Bounds on the magnetization of the ionic Hubbard model on a chain with four-rings, pentagons and four sites per cell at n = 1/2

Spin-½ electrons move on an infinite one-dimensional lattice with sites A, B, C and D in each cell. Each cell's bonds, with the far end's cell offset in brackets, are of three types:
  α: A–B, A–D, A–B(1), A–D(1)
  β: B–C, C–D
  γ: C–C(1)
Coordination numbers are 4 for A and C, and 3 for B and D.

  H = −Σ_bonds t T_ij + Σ_sites [U d_i + ε n_i],

with T_ij = Σ_σ (c†_iσ c_jσ + h.c.), n_i = n_i↑ + n_i↓ and d_i = n_i↑ n_i↓. Here t = 1 and U = 10; ε = −3 on A; ε = 3 on B, C and D. There are n = 1/2 electrons per site, or 2 per cell. Let m be twice the total Sᶻ per site, and e(m) the lowest energy per site at that m. How large can m be in a ground state, with and without a field term −b m?

Bounds are rounded outwards (lower ones down, upper ones up), the lines' intercepts down and trial values Φ up. Percentages come from the printed numbers, and the percentage of saturation is rounded up.

Lower bounds come from Anderson's argument. In a symmetry-averaged state equivalent terms have equal means, so one cell of H − μ Σ n_i − 2bSᶻ has the same mean as any cluster operator h with the same total coefficient for each type of term. That mean is at least the lowest level of h over all particle numbers. The equivalent sites are B ~ D. The coefficients are optimized on the sites A0 B0 C0 C1, and then on A0 B0 C0 D0 A1 B1 C1 D1, there with T_ij and S_i·S_j allowed on further pairs (S_i the spin at i), in 16 s a point. Sites are named by position, so B1 is site B of cell 1. Upper bounds are from matrix-product states of bond dimension up to 56. The gap between the two is given relative to the energy 0.680 that the lowest trial state gains over uncorrelated sites, filled at random so as to minimize just the on-site terms. These have energy 0.

At m = 1/8, with sites numbered from 1 as listed, the coefficients on four sites, at μ = 0.95 and b = 0.43, round to
  h = −4 T_12 − 2 T_23 − T_34 + 10 d_1 + 20 d_2 + 9.54 d_3 + 0.46 d_4 − 3.95 n_1 + 4.1 n_2 + 1.69 n_3 + 0.36 n_4 − 0.86 Sᶻ_1 − 1.72 Sᶻ_2 − 0.57 Sᶻ_3 − 0.29 Sᶻ_4.
With 0, 1, 2, … electrons the lowest levels are about 0.00, −6.18, −6.684, −6.683, −5.87, −3.11, 6.02, 18.35, 44.40. The proved minimum gives e ≥ [−6.6839 + 0.95 × 2 + 0.43 × 0.5]/4 ≥ −1.143.

At m = 3/8, the coefficients on four sites, at μ = 1.37 and b = 0.6, round to
  h = −4 T_12 − 2 T_23 − T_34 + 10 d_1 + 20 d_2 + 6.36 d_3 + 3.64 d_4 − 4.37 n_1 + 3.26 n_2 + 1.46 n_3 + 0.17 n_4 − 1.2 Sᶻ_1 − 2.4 Sᶻ_2 − 1.44 Sᶻ_3 + 0.24 Sᶻ_4.
The levels are about 0.00, −6.87, −7.662, −7.656, −6.45, −2.25, 5.49, 15.51, 41.04. The proved minimum gives e ≥ [−7.6624 + 1.37 × 2 + 0.6 × 1.5]/4 ≥ −1.006.

The table's other lower bounds, including all those on 8 sites, come from separate certificates that are not shown. Unless stated otherwise, what follows uses the better lower bound in each row. Full polarization is m = 1/2. Each certificate holds at every m, as a line of slope b below e(m).
m | lower bound, 4 sites | lower bound, 8 sites | upper bound | gap | the better bound's line
0 | −1.175 | −0.770 | −0.680 | 13% | −0.77
1/8 | −1.143 | −0.769 | −0.680 | 13% | −0.77 + 0.008m
1/6 | −1.123 | −0.769 | −0.674 | 14% | −0.774 + 0.029m
1/4 | −1.079 | −0.747 | −0.644 | 15% | −0.922 + 0.697m
1/3 | −1.030 | −0.682 | −0.594 | 13% | −0.954 + 0.814m
3/8 | −1.006 | −0.647 | −0.567 | 12% | −0.956 + 0.822m
1/2 | −0.867 | −0.543 | −0.485 | 8.5% | –
At full polarization any large enough b will do, so no line is listed.

Without a field, no line may lie above a trial energy at the ground state's m. Here the state with m = 0 reaches −0.680, so m ≤ (−0.680 + 0.956)/0.822 ≤ 0.34. That is 68% of saturation at most. By convexity and spin reversal e(0) is the minimum, so full polarization costs at least −0.543 + 0.680 = 0.137 and at most −0.485 + 0.770 = 0.285 per site. To beat the state with m = 1/4, saturation needs b ≥ (−0.543 + 0.644)/0.25 ≥ 0.404.

In a field, m minimizes e − bm. A line a + sm and a trial value Φ of e − bm then require a + (s − b)m ≤ Φ.
  At b = 0.2 the state with m = 1/6 reaches −0.707, so m ≤ (−0.707 + 0.956)/(0.822 − 0.2) ≤ 0.41.
  At b = 0.3 the state with m = 1/6 reaches −0.724, so m ≤ (−0.724 + 0.956)/(0.822 − 0.3) ≤ 0.45.
  At b = 0.7 the state with m = 1/2 reaches −0.835, so m ≥ (−0.835 + 0.770)/(0.008 − 0.7) ≥ 0.09.
  At b = 0.5 the table's lines give no useful limit on m.

Convexity also brackets the field that holds a given m between chords (lower limits under 0.01 are left out):
  m = 1/8: b ≤ (−0.485 + 0.769)/0.375 ≤ 0.76
  m = 1/6: b ≤ (−0.485 + 0.769)/(1/3) ≤ 0.86
  m = 1/4: b ≤ (−0.485 + 0.747)/0.25 ≤ 1.05
  m = 1/3: b ≤ (−0.485 + 0.682)/(1/6) ≤ 1.19
  m = 3/8: b ≥ (−0.647 + 0.680)/0.25 ≥ 0.13 and b ≤ (−0.485 + 0.647)/0.125 ≤ 1.30